A spin-4 Bose gas with collision energies 7, 0, 4, 4, 5: bounds for all particle numbers

N bosons of spin f = 4 share one spatial mode, so each has 9 states. With n_F the number of pairs of total spin F = 0, 2, 4, 6, 8,
H = 7 n₀ + 4 n₄ + 4 n₆ + 5 n₈.
Bound the ground-state energy E_N for every N, and the energy per pair e = lim 2E_N/N².

Bounds are rounded outwards (lower ones down, upper ones up), and the certificate's constant and x_F terms down. Gaps and percentages come from the printed numbers.

The energy per pair is linear in the fractions x_F of pairs with each F, and any condensate bounds it from above. In one Zeeman state the x_F are squared Clebsch–Gordan coefficients, and the energies are about 5 for |4⟩, 4.533 for |3⟩, 4.431 for |2⟩, 3.526 for |1⟩ and 4.137 for |0⟩. The lowest has x = (0, 50/231, 180/1001, 7/33, 56/143). Among all superpositions of two Zeeman states, the following have the two lowest interior minima. The state √p |3⟩ + √(1 − p) |−1⟩ has at most (68/15) p² + 3.5259 (1 − p)² + (864/143) p(1 − p), which is at most 3.400 at p = 1/4. The state √p |3⟩ + √(1 − p) |−2⟩ has at most (68/15) p² + (288/65) (1 − p)² + 5.0481 p(1 − p), which is at most 3.503 at p = 409/840. Varying all 9 amplitudes gives e ≤ 3.380, with x ≈ (0.0001, 0.2286, 0.1170, 0.3606, 0.2937).

For k = 1, …, 8, the rank-k multipole's square, N + 2 Σ R_k(F) n_F with the 6j symbol R_k(F) = 9{4 4 F; 4 4 k}, isn't negative. So G_k = Σ R_k(F) x_F ≥ −1/(N − 1), which tends to 0. Minimizing over the x_F under such conditions bounds e from below. Start from e ≥ 0 at x₂ = 1, and each time impose the violated one that gains most. Bounds come from the unrounded minima.
1. G₁ = (−20 x₀ − 17 x₂ − 10 x₄ + x₆ + 16 x₈)/20 is −0.85 there. Imposing G₁ ≥ 0 gives e ≥ 2.575, at x₂ = 16/33 and x₈ = 17/33. In its place, G₆ (which was −0.51) would give 2.351, G₃ (which was −0.22) would give 1.255 and G₄ (which was −0.15) would give 0.909.
2. G₆ = (2860 x₀ − 1469 x₂ + 1030 x₄ + 601 x₆ + 16 x₈)/2860 is −16/65 there. Imposing G₆ ≥ 0 gives e ≥ 3.286, at x₂ = 160/693, x₆ = 176/315 and x₈ = 81/385. In its place, G₄ (which was −0.022) would give 2.650.
3. G₃ = (−770 x₀ − 167 x₂ + 365 x₄ − 119 x₆ + 196 x₈)/770 is −0.0829 there. Imposing G₃ ≥ 0 gives e ≥ 3.352, at x₂ ≈ 0.231, x₄ ≈ 0.089, x₆ ≈ 0.404 and x₈ ≈ 0.276. In its place, G₂ (which was −0.047) would give 3.318.
All 8 now hold. As Σ x_F = 1,
7 x₀ + 4 x₄ + 4 x₆ + 5 x₈ ≥ 3.352 + 1.786 G₁ + 3.238 G₆ + 0.7897 G₃ + 2.9857 x₀,
so for every N, 3.352 N(N − 1) − 5.8137 N ≤ 2E_N ≤ 3.380 N(N − 1). This certificate is rounded.

Unrounded, the best condensate has G₁ ≈ 0, G₂ ≈ 0.078, G₃ ≈ 0.025, G₄ ≈ 0.097, G₅ ≈ 0.22, G₆ ≈ 0.0023, G₇ ≈ 0.12, G₈ ≈ 0.13. With its energy rounded up to 3.380, the excess of 0.028 over 3.352 comes from the certificate's terms (multiplier times value in the unrounded state), led by 0.7897·0.0248 for G₃ (70%) and 3.238·0.00226 for G₆ (26%). The other 4% is rounding and smaller terms.

Any q of the bosons have at least the q-particle ground energy, so that energy per pair also bounds e. It can be taken for the plain H, or after subtracting the best multiples of the G_k.
q | levels | e ≥, plain | e ≥, with G_k | gap | time
2 | 5 | 0.000 | 3.352 | 4.5% | <1 ms
3 | 13 | 2.088 | 3.352 | 4.5% | 90 ms
4 | 33 | 2.088 | 3.352 | 4.5% | 0.2 s
6 | 151 | 2.669 | 3.352 | 4.5% | 0.3 s
8 | 526 | 2.854 | 3.352 | 4.5% | 0.7 s
Gaps are shares of 4 − 3.380, the gain over the mean pair energy. So 3.352 ≤ e ≤ 3.380. With the energy capped at that upper bound, the linear program proves that the optimal condensate has x₀ ≤ 0.010 and a spin per boson, √(20 G₁), of at most 0.56.

At finite N, the bounds on E_N are:
N | ≥ (same certificate) | ≥ (linear program at this N) | ≤ (diagonalization) | ≤ (condensate)
6 | 32.8 | 34.2 | 40.1 | 50.7
8 | 70.6 | 71.9 | 80.0 | 94.7
9 | 94.5 | 95.7 | 107.1 | 121.7
12 | 186.3 | 186.8 | 201.8 | 223.1
16 | 355.7 | 355.7 | 377.9 | 405.6